NH₂⁸⁺ as a scalene triangle: a lower bound from the local energy of a combination of Slater functions

An electron moves around these fixed nuclei, with positions (x, y, z) in bohr:
  1: charge 7 at (0, 0, 0)
  2: charge 1 at (−0.14, −0.17, 0)
  3: charge 1 at (0.2, −0.16, 0)
E is the ground-state energy. In atomic units, without the constant repulsion between the nuclei, H = −∇²/2 + V, where V is the sum over the nuclei of −(charge)/(distance from the nucleus). Write Δ for ∇².
A variational calculation with many Gaussians gives E ≈ −32.332 (computed). The task is to prove a lower bound without a basis set.

Terms that are alike share a coefficient, and are written as sums:
  Σ is over all the nuclei
  Σ_A is over nucleus 1
  Σ_B is over nucleus 2
  Σ_K is over the pair (1, 2), 0.22 apart
  Σ_L is over the pair (1, 3), 0.26 apart
  Σ_M is over the pair (2, 3), 0.34 apart
  Σ_T is over the triple (1, 2, 3)
Inside a sum, a, b and d are the electron's distances from the first, second and third nucleus. So |∇a| = 1 and Δa = 2/a, and c = ∇a·∇b is the cosine of the angle between the directions to the two nuclei. Also r² = x² + y² + z².

For a positive function P, which may have cusps but no kink across a surface, the local energy of φ = P is
  W = Hφ/φ = V − ΔP/(2P).
For any state ψ, integration by parts gives ⟨ψ|H − W|ψ⟩ = ∫|∇ψ − ψ∇φ/φ|²/2 ≥ 0, so E ≥ inf W (Barta's inequality). If P is a linear combination of fixed functions, W ≥ a given bound is one linear constraint on the coefficients for each point, so the best bound comes from linear programs, and needs no integrals. Only a few constraints are active. Adding a multiple of f to P changes W at the rate ((V − W)f − Δf/2)/P. The sum of these rates, weighted by the active constraints' Lagrange multipliers, is the rate at which the best bound starts to change, so it gives the coefficient's sign. The exception is an f that outgrows P far away, as a negative coefficient would then make P negative. Limits are for ε → 0⁺. Where W diverges, the constraint is that its leading coefficient is not negative, and the rates are those of that coefficient. The rates use the printed coefficients. Multipliers and optimized values are only computed. The multipliers add up to 1, apart from those where W diverges, and negligible ones are left out. “Proved” means that P > 0 and W ≥ the bound were verified for all configurations by interval arithmetic on boxes, with 1/r as a coordinate far away, and with each pole bounded through its coefficient. Proved bounds are rounded down, and the gaps and their percentages come from the bounds and E as printed.

Far away, W tends to −k²/2 if P falls off as exp(−kr), so the bound can only approach E if k ≤ √(−2E) ≈ 8.04. Start with equal orbitals on all the nuclei, P = Σ(exp(−7.1a)). At a nucleus, W has a pole with coefficient 7.1/P minus the charge. For one nucleus of each kind:
  nucleus 1: P ≈ 1.372, coefficient −1.825
  nucleus 2: P ≈ 1.299, coefficient 4.466
  nucleus 3: P ≈ 1.252, coefficient 4.671
A negative pole leaves W unbounded below, so this gives no bound.

Each new term comes from a scan of simple ones, with exponents and constants sized from the variational calculation. Every candidate in turn is added, with all the coefficients roughly optimized, and is set aside if that fails or makes them very large. One of the rest is picked by how close its bound comes to the computed E, with a penalty for a long formula. The other candidates shown are sampled afterwards, favouring those that gain, but leaving out any that beat it or nearly tie. Pairs of the candidates shown are tried too, though some may be skipped. A pair is kept only if it looks clearly better than those tried that include the term picked and have no tiny coefficient. The search also tries dropping a term that it added earlier. These tries are reported only when they are adopted.

Round 1. About 120 candidates are tried for a term βf, including these:
  f = Σ_T(abd exp(−2.4a − 2.4b − 2.4d)).
  f = Σ_A(exp(−7.1a)/(0.5 + a)), Δf = Σ_A((−14.2/(a(0.5 + a)) + 50.41/(0.5 + a) − 2/(a(0.5 + a)²) + 14.2/(0.5 + a)² + 2/(0.5 + a)³) exp(−7.1a)).
  f = Σ_L((a − b)² exp(−3.55a − 3.55b)), Δf = Σ_L((4(a − b)/a − 7.1(a − b)²/a − 4(a − b)/b − 7.1(a − b)²/b + 4(1 − c) + 25.205(1 + c)(a − b)²) exp(−3.55a − 3.55b)).
  f = Σ_A(a exp(−10a)), Δf = Σ_A((2/a − 40 + 100a) exp(−10a)).
  f = x exp(−10√(0.03 + r²)), Δf = (100r²x/(0.03 + r²) + 10r²x/((0.03 + r²)√(0.03 + r²)) − 50x/√(0.03 + r²)) exp(−10√(0.03 + r²)).
  f = Σ_L(exp(−3.55a − 3.55b)/(a + b)), Δf = Σ_L((−7.1/(a(a + b)) − 7.1/(b(a + b)) + 25.205(1 + c)/(a + b) − 2/(a(a + b)²) − 2/(b(a + b)²) + 14.2(1 + c)/(a + b)² + 4(1 + c)/(a + b)³) exp(−3.55a − 3.55b)).
With all the coefficients optimized again:
  f | best β | bound
  Σ_T(abd exp(−2.4a − 2.4b − 2.4d)) | no bound
  Σ_A(exp(−7.1a)/(0.5 + a)) | 5.0 | −39
  Σ_L((a − b)² exp(−3.55a − 3.55b)) | 22 | −81
  Σ_A(a exp(−10a)) | −5.8 | −60
  x exp(−10√(0.03 + r²)) | no bound
  Σ_L(exp(−3.55a − 3.55b)/(a + b)) | 24 | −106
Keep Σ_A(exp(−7.1a)/(0.5 + a)), so that P = Σ(exp(−7.1a)) + β Σ_A(exp(−7.1a)/(0.5 + a)).
With β = 5, E ≥ −39.5 is proved, which leaves a gap of 7.2 to the computed E.
At the optimum, the active constraint is:
  (1) (0.03, −0.15, 0), 0.15 from nucleus 1: multiplier 1

Round 2. About 120 candidates are tried for a term γf, including these:
  f = Σ_M((a² − b²) exp(−10a)), Δf = Σ_M((−60a + 20b²/a + 100a² − 100b² + 40bc) exp(−10a)).
  f = Σ_M(ab exp(−10a − 10b)), Δf = Σ_M((2a/b + 2b/a − 20a(2 + c) − 20b(2 + c) + 2c + 200ab(1 + c)) exp(−10a − 10b)).
  f = Σ_L(exp(−1.42a − 5.68b)), Δf = Σ_L((−2.84/a − 11.36/b + 2.0164(17 + 8c)) exp(−1.42a − 5.68b)).
  f = Σ_M(ab exp(−5a − 5b)), Δf = Σ_M((2a/b + 2b/a − 10a(2 + c) − 10b(2 + c) + 2c + 50ab(1 + c)) exp(−5a − 5b)).
With all the coefficients optimized again:
  f | rate at (1) | best γ | bound
  Σ_M((a² − b²) exp(−10a)) | 0.35 | 3.3 | −38.5
  Σ_M(ab exp(−10a − 10b)) | 0.018 | 330 | −37.0
  Σ_L(exp(−1.42a − 5.68b)) | 0.83 | 0.41 | −39.3
  Σ_M(ab exp(−5a − 5b)) | 0.0093 | 15 | −39.3
Keep Σ_M(ab exp(−10a − 10b)), so that P = Σ(exp(−7.1a)) + β Σ_A(exp(−7.1a)/(0.5 + a)) + γ Σ_M(ab exp(−10a − 10b)).
With γ = 300 and β = 4, E ≥ −37 is proved, which leaves a gap of 4.7.
At the optimum, the active constraints are:
  (1) (0.03, −0.03, 0.2), 0.20 from nucleus 1: multiplier 0.84
  (2) (−0.07, −0.1, 0), 0.099 from nucleus 2: multiplier 0.16

Round 3. So far k = 7.1. Try other values in P = Σ(exp(−ka)) + β Σ_A(exp(−ka)/(0.5 + a)) + γ Σ_M(ab exp(−10a − 10b)), optimizing the coefficients for each:
  k = 5.7: −39.0
  k = 6.4: −37.6
  k = 6.9: −36.8
  k = 7.1: −37.0
  k = 7.5: −38.3
  k = 8: −40.2
Keep k = 6.9, so that P = Σ(exp(−6.9a)) + β Σ_A(exp(−6.9a)/(0.5 + a)) + γ Σ_M(ab exp(−10a − 10b)).
With γ = 380 and β = 4, E ≥ −36.9 is proved, which leaves a gap of 4.6.
At the optimum, the active constraints are:
  (1) (−0.07, −0.08, 0), 0.11 from nuclei 1 and 2: multiplier 1
  (2) (ε − 0.14, −0.17, 0), on nucleus 2: the coefficient of 1/ε in W, multiplier 0.64

Round 4. About 120 candidates are tried for a term δf, including these:
  f = Σ_K(exp(−5.52a − 1.38b)), Δf = Σ_K((−11.04/a − 2.76/b + 1.9044(17 + 8c)) exp(−5.52a − 1.38b)).
  f = Σ_A(exp(−20a)), Δf = Σ_A((400 − 40/a) exp(−20a)).
  f = Σ_A(a exp(−10a)).
  f = Σ_A(exp(−10a)), Δf = Σ_A((100 − 20/a) exp(−10a)).
With all the coefficients optimized again:
  f | rates at (1), (2) | weighted sum | best δ | bound
  Σ_K(exp(−5.52a − 1.38b)) | 1.5, 0.042 | 1.5 | 0.39 | −36.4
  Σ_A(exp(−20a)) | −1.4, −0.0050 | −1.4 | −1.1 | −35.5
  Σ_A(a exp(−10a)) | 0.068, −0.0099 | 0.062 | 17 | −36.0
  Σ_A(exp(−10a)) | 0.21, −0.045 | 0.18 | 0.72 | −36.8
Keep Σ_A(exp(−20a)), so that P = Σ(exp(−6.9a)) + β Σ_A(exp(−6.9a)/(0.5 + a)) + γ Σ_M(ab exp(−10a − 10b)) + δ Σ_A(exp(−20a)).
With δ = −1, γ = 350 and β = 4.5, E ≥ −35.6 is proved, which leaves a gap of 3.3.

Round 5. About 120 candidates are tried for a term ηf, including these:
  f = Σ_B(a exp(−6.9a)), Δf = Σ_B((2/a − 27.6 + 47.61a) exp(−6.9a)). It outgrows P far away, so η ≥ 0.
  f = Σ_L((b² − a²) exp(−10b)), Δf = Σ_L((20a²/b − 60b − 100a² + 40ac + 100b²) exp(−10b)).
  f = Σ_M((a² − b²) exp(−10a)).
  f = Σ_K(exp(−5.52a − 1.38b)).
With all the coefficients optimized again:
  f | best η | bound
  Σ_B(a exp(−6.9a)) | no gain (meaning under about 1% of what is left to gain)
  Σ_L((b² − a²) exp(−10b)) | no gain
  Σ_M((a² − b²) exp(−10a)) | 1.7 | −35.3
  Σ_K(exp(−5.52a − 1.38b)) | 0.75 | −35.2
Keep Σ_K(exp(−5.52a − 1.38b)), so that P = Σ(exp(−6.9a)) + β Σ_A(exp(−6.9a)/(0.5 + a)) + γ Σ_M(ab exp(−10a − 10b)) + δ Σ_A(exp(−20a)) + η Σ_K(exp(−5.52a − 1.38b)).
With η = 0.8, δ = −1.4, γ = 330 and β = 6.06, E ≥ −35.3 is proved, which leaves a gap of 3.0.
At the optimum, the active constraints are:
  (1) (0.16, 0, 0.13), 0.21 from nuclei 1 and 3: multiplier 0.857
  (2) (0.12, −0.07, 0), 0.12 from nucleus 3: multiplier 0.14
  (3) (−0.11, −0.16, 0), 0.032 from nucleus 2: multiplier 0.003
  (4) (ε, 0, 0), on nucleus 1: the coefficient of 1/ε in W, multiplier 0.7

Round 6. About 120 candidates are tried for a term ζf, including these:
  f = Σ_L((b − a) exp(−6.9b)), Δf = Σ_L((−2/a + 2/b − 13.8(b − a)/b + 13.8(c − 1) + 47.61(b − a)) exp(−6.9b)).
  f = Σ_L(exp(−5.52a − 1.38b)), Δf = Σ_L((−11.04/a − 2.76/b + 1.9044(17 + 8c)) exp(−5.52a − 1.38b)).
  f = Σ_M((b − a) exp(−6.9b)), Δf = Σ_M((−2/a + 2/b − 13.8(b − a)/b + 13.8(c − 1) + 47.61(b − a)) exp(−6.9b)).
  f = Σ_B(exp(−10a)), Δf = Σ_B((100 − 20/a) exp(−10a)).
  f = x² exp(−10√(0.03 + r²)), Δf = (2 + 100r²x²/(0.03 + r²) + 10r²x²/((0.03 + r²)√(0.03 + r²)) − 70x²/√(0.03 + r²)) exp(−10√(0.03 + r²)).
  f = Σ_M(ab exp(−5a − 5b)).
With all the coefficients optimized again:
  f | rates at (1), (2), (3), (4) | weighted sum | best ζ | bound
  Σ_L((b − a) exp(−6.9b)) | 0.44, 1.1, 0.019, −0.011 | 0.52 | 1.0 | −34.75
  Σ_L(exp(−5.52a − 1.38b)) | 0.77, 1.2, −1.4, −0.081 | 0.77 | 8.2 | −33.39
  Σ_M((b − a) exp(−6.9b)) | 0.13, 0.32, 0.97, −0.0033 | 0.16 | 0.48 | −35.14
  Σ_B(exp(−10a)) | −0.26, −0.51, 44, −0.060 | −0.20 | no gain
  x² exp(−10√(0.03 + r²)) | 0.027, 0.010, −0.0053, 0 | 0.025 | 3.5 | −35.15
  Σ_M(ab exp(−5a − 5b)) | 0.020, −0.015, −0.36, −0.0028 | 0.012 | no gain
Keep Σ_L(exp(−5.52a − 1.38b)), so that P = Σ(exp(−6.9a)) + β Σ_A(exp(−6.9a)/(0.5 + a)) + γ Σ_M(ab exp(−10a − 10b)) + δ Σ_A(exp(−20a)) + η Σ_K(exp(−5.52a − 1.38b)) + ζ Σ_L(exp(−5.52a − 1.38b)).
With ζ = 8, η = 9.6, δ = −1.4, γ = 100 and β = 10.7, E ≥ −33.43 is proved, which leaves a gap of 1.1.
At the optimum, the active constraints are:
  (1) (0.06, 0.1, 0), 0.12 from nucleus 1: multiplier 0.61
  (2) (−0.07, −0.15, 0), 0.073 from nucleus 2: multiplier 0.25
  (3) (0.1, −0.11, 0), 0.11 from nucleus 3: multiplier 0.14
  (4) (ε, 0, 0), on nucleus 1: the coefficient of 1/ε in W, multiplier 1

Round 7. About 120 candidates are tried for a term κf, including these:
  f = Σ_M(ab exp(−5a − 5b)).
  f = Σ_K(exp(−3.45a − 3.45b)), Δf = Σ_K((−6.9/a − 6.9/b + 23.805(1 + c)) exp(−3.45a − 3.45b)).
  f = x² exp(−10√(0.1 + r²)), Δf = (2 + 100r²x²/(0.1 + r²) + 10r²x²/((0.1 + r²)√(0.1 + r²)) − 70x²/√(0.1 + r²)) exp(−10√(0.1 + r²)).
  f = Σ_B(a exp(−10a)), Δf = Σ_B((2/a − 40 + 100a) exp(−10a)).
  f = Σ_M((b − a) exp(−6.9b)).
One more from the sample is left out, because its weighted sum of rates is unreliable.
With all the coefficients optimized again:
  f | rates at (1), (2), (3), (4) | weighted sum | best κ | bound
  Σ_M(ab exp(−5a − 5b)) | −0.0048, −0.027, −0.0075, −0.0011 | −0.012 | −81 | −33.07
  Σ_K(exp(−3.45a − 3.45b)) | −0.25, 1.4, −0.14, −0.049 | 0.13 | 0.79 | −33.34
  x² exp(−10√(0.1 + r²)) | −0.0019, −0.0017, −0.00089, 0 | −0.0017 | −130 | −33.30
  Σ_B(a exp(−10a)) | −0.026, 0.029, −0.020, −0.0050 | −0.016 | −3.5 | −33.37
  Σ_M((b − a) exp(−6.9b)) | 0.045, 0.24, 0.20, −0.0013 | 0.11 | 0.47 | −33.34
Keep Σ_M(ab exp(−5a − 5b)), so that P = Σ(exp(−6.9a)) + β Σ_A(exp(−6.9a)/(0.5 + a)) + γ Σ_M(ab exp(−10a − 10b)) + δ Σ_A(exp(−20a)) + η Σ_K(exp(−5.52a − 1.38b)) + ζ Σ_L(exp(−5.52a − 1.38b)) + κ Σ_M(ab exp(−5a − 5b)).
With κ = −80, ζ = 17, η = 20, δ = −3.1, γ = 250 and β = 21.21, E ≥ −33.09 is proved, which leaves a gap of 0.76.

In all, P = Σ(exp(−6.9a)) + 21.21 Σ_A(exp(−6.9a)/(0.5 + a)) + 250 Σ_M(ab exp(−10a − 10b)) − 3.1 Σ_A(exp(−20a)) + 20 Σ_K(exp(−5.52a − 1.38b)) + 17 Σ_L(exp(−5.52a − 1.38b)) − 80 Σ_M(ab exp(−5a − 5b))
gives E ≥ −33.09. The gap is 2.3% of the binding energy, −E.